Temple and Lehmann bounds for a power-law potential in two dimensions, |m| = 1

In the continuum in two dimensions, H = −∇² + V(r) (ħ = 1, mass ½), with V(r) = r^(3/4). Bound the lowest level E with |m| = 1, using N-term polynomials in r times r^(3/2) e^(−0.8r) or in r² times r^(3/2) e^(−0.175r²) as reduced radial functions. Errors are relative to the kinetic energy.

Bounds are rounded outwards (lower ones down, upper ones up), and Temple's parameter ρ is rounded down. Errors and the gap come from the printed numbers.

Temple's bound, E ≥ ⟨H⟩ − σ²/(ρ − ⟨H⟩) with σ² = ⟨H²⟩ − ⟨H⟩², follows from (H − E)(H − ρ) ≥ 0. It needs a ρ above ⟨H⟩ and no higher than the rest of this sector's spectrum. Interval arithmetic shows V + 0.75/r² ≥ 4.796 + 0.02235429/sinh²(0.21r) − 3.70538784 sech²(0.21r). That Pöschl–Teller potential, a constant plus α²s(s − 1)/sinh²(αr) − α²b(b + 1) sech²(αr) with α = 0.21, s = 1.37 and b = 8.68, adds −α²(b − s − 2n)² to that constant for n nodes. It therefore has its second level at 4.796 − (0.21·5.31)² ≈ 3.553, so take ρ = 3.55. For reference, node counting gives 2.5038027 < E < 2.5038028, with a kinetic energy near 0.683. The tables give the N-term Ritz upper bound, that state's variance and Temple bound, and Lehmann's lower bound. Brackets give errors from the middle of the node count's interval.

For u = r^(3/2) e^(−0.8r), Hu/u = 2.4/r − 0.64 + r^(3/4). ⟨1/r⟩ = 8/15 ≈ 0.533333 and ⟨r^(3/4)⟩ ≈ 1.94315, so ⟨H⟩ ≈ 2.58315. The square is 5.76/r² − 3.072/r + 4.8/r^(1/4) + 0.4096 − 1.28r^(3/4) + r^(3/2), so ⟨H²⟩ ≈ 2.45760 − 1.63840 + 3.97957 + 0.40960 − 2.48723 + 4.31048 ≈ 7.03162 and σ² ≈ 0.3590. Temple subtracts 0.3590/0.9669 ≈ 0.3713.
With u normalized and ru added, the matrices of 1, H and H² are S ≈ [[1, 2.5], [2.5, 7.8125]], H ≈ [[2.58315, 6.56872], [6.56872, 22.7313]] and G ≈ [[7.03162, 17.3822], [17.3822, 69.4299]]. From the unrounded entries, Ritz's equation is λ² − 6.44389λ + 9.96501 ≈ 0. Lehmann's bound, the best Temple bound in the span, is the root below ρ of det(G − ρH − λ(H − ρS)), here λ² − 12.0220λ + 23.1480 ≈ 0.
N | Ritz | its σ² | its Temple bound | Lehmann
1 | 2.5832 (12%) | 0.359 | 2.211 (43%) | 2.211 (43%)
2 | 2.57703 (11%) | 0.4593 | 2.104 (59%) | 2.407 (14%)
3 | 2.528 (3.5%) | 0.0923 | 2.437 (9.8%) | 2.4946 (1.3%)
4 | 2.5062 (0.35%) | 0.0152 | 2.491 (1.9%) | 2.4991 (0.69%)
6 | 2.50470 (0.13%) | 0.0118 | 2.493 (1.6%) | 2.5023 (0.22%)
8 | 2.503824 (0.0031%) | 0.000313 | 2.50352 (0.041%) | 2.50367 (0.019%)
At N = 8 (0.1 s), the Ritz state's innermost 1% of probability carries 63% of σ², and its outermost 1% carries 22%. The node count's ρ = 3.59 would take Lehmann's bound to 2.503735 (0.0099%).

For u = r^(3/2) e^(−0.175r²), Hu/u = 1.4 + r^(3/4) − 0.1225r². ⟨r^(3/4)⟩ ≈ 1.8119104 and ⟨r²⟩ = 40/7 ≈ 5.7142857, so ⟨H⟩ ≈ 2.5119104. The square is 1.96 + 2.8r^(3/4) + r^(3/2) − 0.343r² − 0.245r^(11/4) + 0.01500625r⁴, so ⟨H²⟩ ≈ 1.9600000 + 5.0733491 + 3.5345333 − 1.9600000 − 3.0123010 + 0.7350000 ≈ 6.3305814 and σ² ≈ 0.020888. Temple subtracts 0.020888/1.0381 ≈ 0.02012.
Adding r²u gives S ≈ [[1, 5.71429], [5.71429, 48.9796]], H ≈ [[2.51191, 14.2951], [14.2951, 141.417]] and G ≈ [[6.33058, 35.8683], [35.8683, 425.674]]. From the unrounded entries, Ritz's equation is λ² − 6.190954λ + 9.241217 ≈ 0. Lehmann's is λ² − 6.866834λ + 10.90274 ≈ 0.
N | Ritz | its σ² | its Temple bound | Lehmann
1 | 2.5120 (1.2%) | 0.0209 | 2.491 (1.9%) | 2.491 (1.9%)
2 | 2.5118 (1.2%) | 0.0210 | 2.491 (1.9%) | 2.492 (1.7%)
3 | 2.50452 (0.11%) | 0.00408 | 2.5006 (0.47%) | 2.5012 (0.38%)
4 | 2.50430 (0.073%) | 0.00305 | 2.5013 (0.37%) | 2.5015 (0.34%)
6 | 2.503897 (0.014%) | 0.000940 | 2.50299 (0.12%) | 2.50303 (0.11%)
8 | 2.503833 (0.0044%) | 0.000413 | 2.50343 (0.055%) | 2.50344 (0.053%)
At N = 8 (0.1 s), the Ritz state's innermost 1% of probability carries 49% of σ², and its outermost 1% carries 8%.

With ρ = 3.55, the tables give at best 2.50367 ≤ E ≤ 2.503824, a gap of 0.023%.